Moment hierarchy for the spin-1/2 XY model in a field on the star lattice with centred triangles, J = (1, 1, 1), h = 1.2

Spins 1/2 with Pauli matrices X, Y, Z sit on the infinite star lattice with centred triangles. Its 2D cell has eight sites (A1 to A6, B1, B2), and A6(0,−1) is A6 shifted by (0,−1) cells. Each cell's 15 bonds form three symmetry classes:
class 1, J₁ = 1: A1–A2, A1–A3, A2–A3, A4–A5, A4–A6, A5–A6 (making triangles)
class 2, J₂ = 1: A1–A6(0,−1), A2–A4, A3–A5(−1,0) (making dimers)
class 3, J₃ = 1: A1–B1, A2–B1, A3–B1, A4–B2, A5–B2, A6–B2 (spokes, making three-arm stars)
H = Σ J (XᵢXⱼ + YᵢYⱼ) − h Σ Zᵢ counts each bond once, with h = 1.2. Bound the ground-state energy per site, e.

Bounds and proved ranges are rounded outwards (lower ends down, upper ends up), and a tiny safety margin can shift even round values. Gaps and percentages come from the printed numbers.

Let t₁, t₂, t₃ be the means of ⟨XX + YY⟩ over each class and m(A), m(B) those of ⟨Z⟩ over each letter's sites. Then e = 0.75 t₁ + 0.375 t₂ + 0.75 t₃ − 0.9 m(A) − 0.3 m(B). Averaged over spin rotations about z, a bond has ⟨XX⟩ = ⟨YY⟩ = t/2. Squares give a first bound. Products are symmetrized, so that anticommuting strings cancel, and a string outside H is bounded by ±1.
Call A1 site 0 and A2, A3, A6(0,−1), B1 sites 1 to 4, with T₁ = X₀X₁+X₀X₂+Y₀Y₁+Y₀Y₂, T₂ = X₀X₃+Y₀Y₃, T₃ = X₀X₄+Y₀Y₄ and T₄ = Z₀. For V = −1.9 − 0.3 T₁ − 0.4 T₂ − 0.3 T₃ + T₄,
  0 ≤ V² = 3.61 + 1.14 T₁ + 1.52 T₂ + 1.14 T₃ − 3.8 T₄ + 0.09 T₁² + 0.24 T₁T₂ + 0.18 T₁T₃ − 0.6 T₁T₄ + 0.16 T₂² + 0.24 T₂T₃ − 0.8 T₂T₄ + 0.09 T₃² − 0.6 T₃T₄ + T₄².
On average T₁ = 2t₁, T₂ = t₂, T₃ = t₃, T₄ = m(A), T₁² ≤ 8 + 2t₁, T₁T₂ ≤ 4, T₁T₃ = 2t₃, T₁T₄ = 0, T₂² ≤ 4, T₂T₃ ≤ 2, T₂T₄ = 0, T₃² ≤ 4, T₃T₄ = 0 and T₄² = 1, so 2.46 t₁ + 1.52 t₂ + 1.5 t₃ − 3.8 m(A) ≥ −7.77.
Call B1 site 0 and A1, A2, A3 sites 1 to 3, with T₁ = X₀X₁+X₀X₂+X₀X₃+Y₀Y₁+Y₀Y₂+Y₀Y₃ and T₂ = Z₀. For V = −1.5 − 0.4 T₁ + T₂,
  0 ≤ V² = 2.25 + 1.2 T₁ − 3T₂ + 0.16 T₁² − 0.8 T₁T₂ + T₂².
On average T₁ = 3t₃, T₂ = m(B), T₁² ≤ 12 + 6t₁, T₁T₂ = 0 and T₂² = 1, so 0.96 t₁ + 3.6 t₃ − 3m(B) ≥ −5.17.
Multiplying by 9/38 and 0.1096 and adding gives e ≥ −2.4069 + R, with the remainder R = 0.06216 t₁ + 0.015 t₂ + 0.00018 t₃ + 0.0288 m(B) (rounded away from zero). Since t₁ ≥ −2, t₂ ≥ −2, t₃ ≥ −2 and m(B) ≥ −1, R ≥ −0.18348. So e ≥ −2.5904.

Any state bounds e from above. These repeat a unit along the given cell vectors, perhaps with commuting or disjoint gates on top, so that interval arithmetic can evaluate them on the infinite lattice.
optimized unit | repeated by | e ≤
eight unentangled spins | (1,0) (0,1) | −1.32 + 10⁻⁶
eight spins with 15 commuting gates exp(−iθSᶻSᶻ), one a bond, in local axes | (1,0) (0,1) | −1.3924
one 16-site cluster | (1,0) (1,−2) | −1.4457
one 16-site cluster joined by three 4-site gates | (1,0) (1,−2) | −1.4806

The matrix ⟨P†Q⟩ over any list of operators is positive semidefinite in every state. A ground state averaged over symmetries keeps its energy, so entries can be equated under translations and 12 point operations, and many vanish or coincide by spin symmetries and time reversal. Optimizing over the remaining entries, or moments, is a semidefinite program, whose dual certificate is verified in interval arithmetic. Lists are centred on A1 and B1, with 1 included, and reach is the sum of an operator's sites' distances from the centre, in bonds. For example, with A1, A2, A6(0,−1), B1 as sites 0 to 3, the matrix's real part includes
P \ Q | X₀ | X₁ | X₂ | iZ₀Y₂ | iZ₀Y₃
X₀ | 1 | (1/2)t₁ | (1/2)t₂ | (1/2)t₂ | (1/2)t₃
X₁ | (1/2)t₁ | 1 | ⟨X₁X₂⟩ | 0 | 0
X₂ | (1/2)t₂ | ⟨X₁X₂⟩ | 1 | −⟨Z₀Z₂⟩ | 0
iZ₀Y₂ | (1/2)t₂ | 0 | −⟨Z₀Z₂⟩ | 1 | ⟨Y₂Y₃⟩
iZ₀Y₃ | (1/2)t₃ | 0 | 0 | ⟨Y₂Y₃⟩ | 1

rung | operators added (how many at each centre) | moments | e ≥ | relative gap to −1.4806 | uncertified t₁, t₂, t₃, m(A), m(B) | seconds
1 | X, Y, Z to reach 1 (15+12); H's own bond strings to reach 1 (8+6) | 19 | −1.6501 | 11% | −0.62, −1.58, −0.24, 0.21, 0.75 | <0.1
2 | X, Y, Z to reach 3 (54+48); H's own bond strings to reach 6 (58+54) | 239 | −1.6498 | 11% | −0.61, −1.59, −0.26, 0.21, 0.73 | 0.2
3 | other Pauli strings on bonds to reach 3 (84+63) | 497 | −1.5504 | 4.7% | −0.50, −1.38, −0.29, 0.24, 0.74 | 0.5
4 | products of spins two steps apart to reach 2 (72+27) | 836 | −1.5396 | 4.0% | −0.49, −1.36, −0.29, 0.25, 0.74 | 1
5 | three-spin products to reach 2 (162+81) | 1377 | −1.5337 | 3.6% | −0.46, −1.35, −0.30, 0.26, 0.74 | 4
6 | products of spins two steps apart to reach 4 (180+162); three-spin products to reach 4 (432+351) | 4325 | −1.5257 | 3.0% | −0.45, −1.33, −0.29, 0.27, 0.75 | 49
Three-spin products live on connected triples.

Starting from rung 5's −1.5337, each group of operators is either dropped or extended by one shell, and the extensions' gains were used to choose rung 6:
operators | e ≥ if dropped | next reach (how many) | moments | e ≥ if extended
X, Y, Z | −1.5406 | 4 (84+66) | 1846 | −1.5329
H's own bond strings | −1.5353 | 7 (78+66) | 1717 | −1.5331
other Pauli strings on bonds | −1.5444 | 4 (105+63) | 1601 | −1.5331
products of spins two steps apart | −1.5379 | 3 (108+81) | 1558 | −1.5325
three-spin products | −1.5396 | 3 (324+189) | 1959 | −1.5303
Dropping other Pauli strings on bonds costs most, 0.0107 or 20% of that rung's gap. Of the extensions that were run, that of three-spin products gains most, 0.0034 or 6.4% of that rung's gap.

Rung 6 raises the −2.5904 worked out above to −1.5257, with a separate certificate that isn't printed. So −1.5257 ≤ e ≤ −1.4806, which is 0.1606 to 0.2057 below the unentangled state's −1.32. Diagonalizing 16 sites with periods (1,0) (1,−2) gives an uncertified −1.5153. Minimizing and maximizing a mean under rung 5 and e ≤ −1.4806 bounds it too.
symmetry-averaged mean | rung 6, uncertified | best trial state | proved range
t₁ | −0.452 | −0.378 | −0.610 to −0.180
t₂ | −1.333 | −1.247 | −1.704 to −0.985
t₃ | −0.287 | −0.287 | not run
m(A) | 0.274 | 0.316 | not run
m(B) | 0.748 | 0.768 | 0.241 to 0.987
XX on A1–B2(0,−1) (2 steps) | 0.162 | not run | 0.016 to 0.327
XX on A1–A4 (2 steps) | 0.177 | not run | 0.039 to 0.258
XX on A1–B2 (3 steps) | −0.040 | not run | −0.323 to 0.197
XX on A1–A5 (3 steps) | −0.066 | not run | not run
XX on A1–B1(0,−1) (4 steps) | 0.037 | not run | not run

At other values of h, rung 5 and a state with commuting gates, its repeating unit and angles chosen afresh for each row, give these bounds, beside some of the rung's uncertified means:
h | e ≥ | e ≤ | relative gap | m(A) | m(B) | XX on A1–B2(0,−1)
0.45 | −1.3198 | −1.1621 | 14% | 0.11 | 0.29 | 0.21
0.7 | −1.3773 | −1.2112 | 14% | 0.16 | 0.63 | 0.20
0.95 | −1.4498 | −1.2866 | 13% | 0.18 | 0.67 | 0.20
1.45 | −1.6428 | −1.5416 | 6.6% | 0.37 | 0.83 | 0.13
1.7 | −1.7752 | −1.7287 | 2.7% | 0.52 | 0.93 | 0.06
2.2 | −2.2001 | −2.1999 | 0.0091% | 1.00 | 1.00 | 0.00